How much frustration a ferromagnet on the maple-leaf lattice with the short diagonals of its hexagons survives, J = (−0.5, J₂, −1, −1)

Spins 1/2 sit on the infinite maple-leaf lattice with the short diagonals of its hexagons. Its 2D cell has six sites (A1 to A6), and A2(0,1) is A2 shifted by (0,1) cells. Each cell's 21 bonds form four symmetry classes:
class 1, J₁ = −0.5: A1–A2(0,1), A1–A5(−1,0), A2–A5(−1,−1), A3–A4(0,1), A3–A6(1,1), A4–A6(1,0) (making triangles)
class 2, J₂ > 0: A1–A4(−1,0), A2–A3(0,−1), A5–A6(1,1) (making dimers)
class 3, J₃ = −1: A1–A3, A1–A6, A2–A4, A2–A6, A3–A5, A4–A5 (making hexagons)
class 4, J₄ = −1: A1–A2, A1–A5, A2–A5, A3–A4, A3–A6, A4–A6 (short diagonals, making triangles)
H = Σ J Sᵢ·Sⱼ counts each bond once, with ħ = 1. Bound J₂*, the largest J₂ at which the fully polarized state is a ground state.

Bounds, including the single magnon's threshold, are rounded outwards (lower ones down, upper ones up). Gaps and percentages come from the printed bounds, but the figure after “at least” is the exact difference, rounded down.

Let p₁, p₂, p₃, p₄ average the singlet projector Π = 1/4 − S·S by class. A cell's energy exceeds the polarized state's by 3p₁ − 3J₂p₂ + 6p₃ + 6p₄. Three spins obey aΠ₁₂ + bΠ₂₃ ≥ Π₁₃/(1/a + 1/b) for a, b > 0, like conductances in series. The path A1–A6–A4(−1,0) spans a class-2 bond. Sharing each ferromagnetic coupling among that path's symmetry copies gives 1 to its one class-1 bond and 2 to its one class-3 bond. So J₂* ≥ 1/(1 + 1/2) = 2/3.

To test magnons of long wavelength, tilt the spins by small angles proportional to u = 0, −2, −1, −3, −3, 0 on A1, A2, A3, A4, A5, A6, growing by 0 and 12 per cell along the axes. A bond's Π is then proportional to (Δu)², and by class Σ(Δu)² is 2 × 3² + 2 × 10² + 2 × 13² = 556, 3² + 11² + 15² = 355, 2 × 1² + 2 × 2² = 10 and 2 × 1² + 2 × 2² + 2 × 3² = 28. So J₂* ≤ (0.5 × 556 + 10 + 28)/355 = 316/355 < 0.891.

Each of these optimized states lies below the polarized one for J₂ over its entry, by interval arithmetic.
state | J₂* ≤
one magnon, with Bloch phases (1°, 1°) per cell | 0.889
three magnons over 9000 nearby relative positions, with Bloch phases (0°, 0°) per cell | 0.887
four magnons over 12000 nearby relative positions, with Bloch phases (0°, 0°) per cell | 0.876
18 unentangled spins, repeated by (1,2) (1,−1), with p₂ = 0.44 | 0.918
one 16-site and one 2-site cluster, repeated by (1,2) (1,−1), with p₂ = 0.58 | 0.824
one 16-site and one 2-site cluster joined by three 4-site and one 2-site gate, repeated by (1,2) (1,−1), with p₂ = 0.58 | 0.820
A search for compact bound states of two magnons found none that beats one magnon.

Spread the coefficients of 3p₁ − 3J₂p₂ + 6p₃ + 6p₄ over a cluster to make an operator W, perhaps with added terms whose weights cancel over equivalent places. If W ≥ 0, then summing its symmetry copies shows that no state lies below the polarized one, so J₂* ≥ J₂. Here are six of 50 clusters tried with tuned weights, each the best trade-off of bound and simplicity in its size range, except III, picked as a weaker contrast:
I, A1 with five of its seven neighbours: A1, A4(−1,0), A5(−1,0), A2(0,1), A3, A6
II, A1 with its seven neighbours: A1, A4(−1,0), A5(−1,0), A2(0,1), A3, A6, A2, A5
III, a square with six of its twelve neighbours: A1, A2, A4, A3, A5, A6, A1(1,0), A4(−1,0), A2(0,1), A3(0,−1)
IV, a triangle with eight of its eleven neighbours: A1, A3, A2(0,1), A5(−1,0), A4(0,1), A6(0,1), A4(−1,0), A6, A5, A6(1,1), A4
V, A1 with its seven neighbours and five further sites: A1, A4(−1,0), A5(−1,0), A2(0,1), A3, A6, A2, A5, A4, A6(0,1), A4(0,1), A3(−1,0), A6(1,1)
VI, A1 with its seven neighbours and six further sites: A1, A4(−1,0), A5(−1,0), A2(0,1), A3, A6, A2, A5, A4, A6(0,1), A4(0,1), A3(−1,0), A6(1,1), A5(−1,−1)
The table has the best J₂ at which a search by Newton's method certified each, to 0.001, with the number of free weights in brackets.
cluster | sites | equal weights | tuned weights | added pair terms | added four-site terms | gap relative to 0.820 | seconds
I | 6 | 0.587 | 0.700 (6) | 0.706 (7) | 0.708 (10) | 14% | 0.4
II | 8 | 0.557 | 0.719 (11) | 0.736 (15) | 0.744 (36) | 9.3% | 1
III | 10 | 0.639 | 0.666 (6) | 0.666 (13) | not run | 19% | 2
IV | 11 | 0.586 | 0.748 (19) | 0.758 (36) | not run | 7.6% | 10
V | 13 | 0.592 | 0.755 (26) | 0.765 (54) | not run | 6.7% | 63
VI | 14 | 0.456 | 0.756 (28) | 0.770 (64) | not run | 6.1% | 72

At J₂ = 0.71, number the sites of II from 1 to 8 and share out these weights evenly:
Π, class 1, total 3: 0.5 over 1–3; 1.13 over 1–4; 1.21 over 2–6; 0.16 over 3–4
Π, class 2, total −2.13: −1.27 over 1–2; −0.86 over 4–5
Π, class 3, total 6: 2.32 over 1–5; 2.53 over 1–6; 1.19 over 2–3; −0.01 over 5–8; −0.03 over 6–7
Π, class 4, total 6: 1.36 over 1–7; 1.35 over 1–8; 3.86 over 5–6; −0.57 over 7–8
Interval Cholesky factorization proves W ≥ 0.013 outside the polarized multiplet, where it vanishes, so J₂* ≥ 0.71. The table's 0.719 comes from a separate certificate at that J₂, with the weights tuned to seven decimals.

The best lower bound is the table's entry for VI with added pair terms, whose certificate isn't printed. So 0.770 ≤ J₂* ≤ 0.820. Cluster VI closes 67% of the distance from 2/3 to 0.820. The softest single magnon found would put the threshold at 0.889, which the state of one 16-site and one 2-site cluster joined by three 4-site and one 2-site gate proves too high by at least 0.068.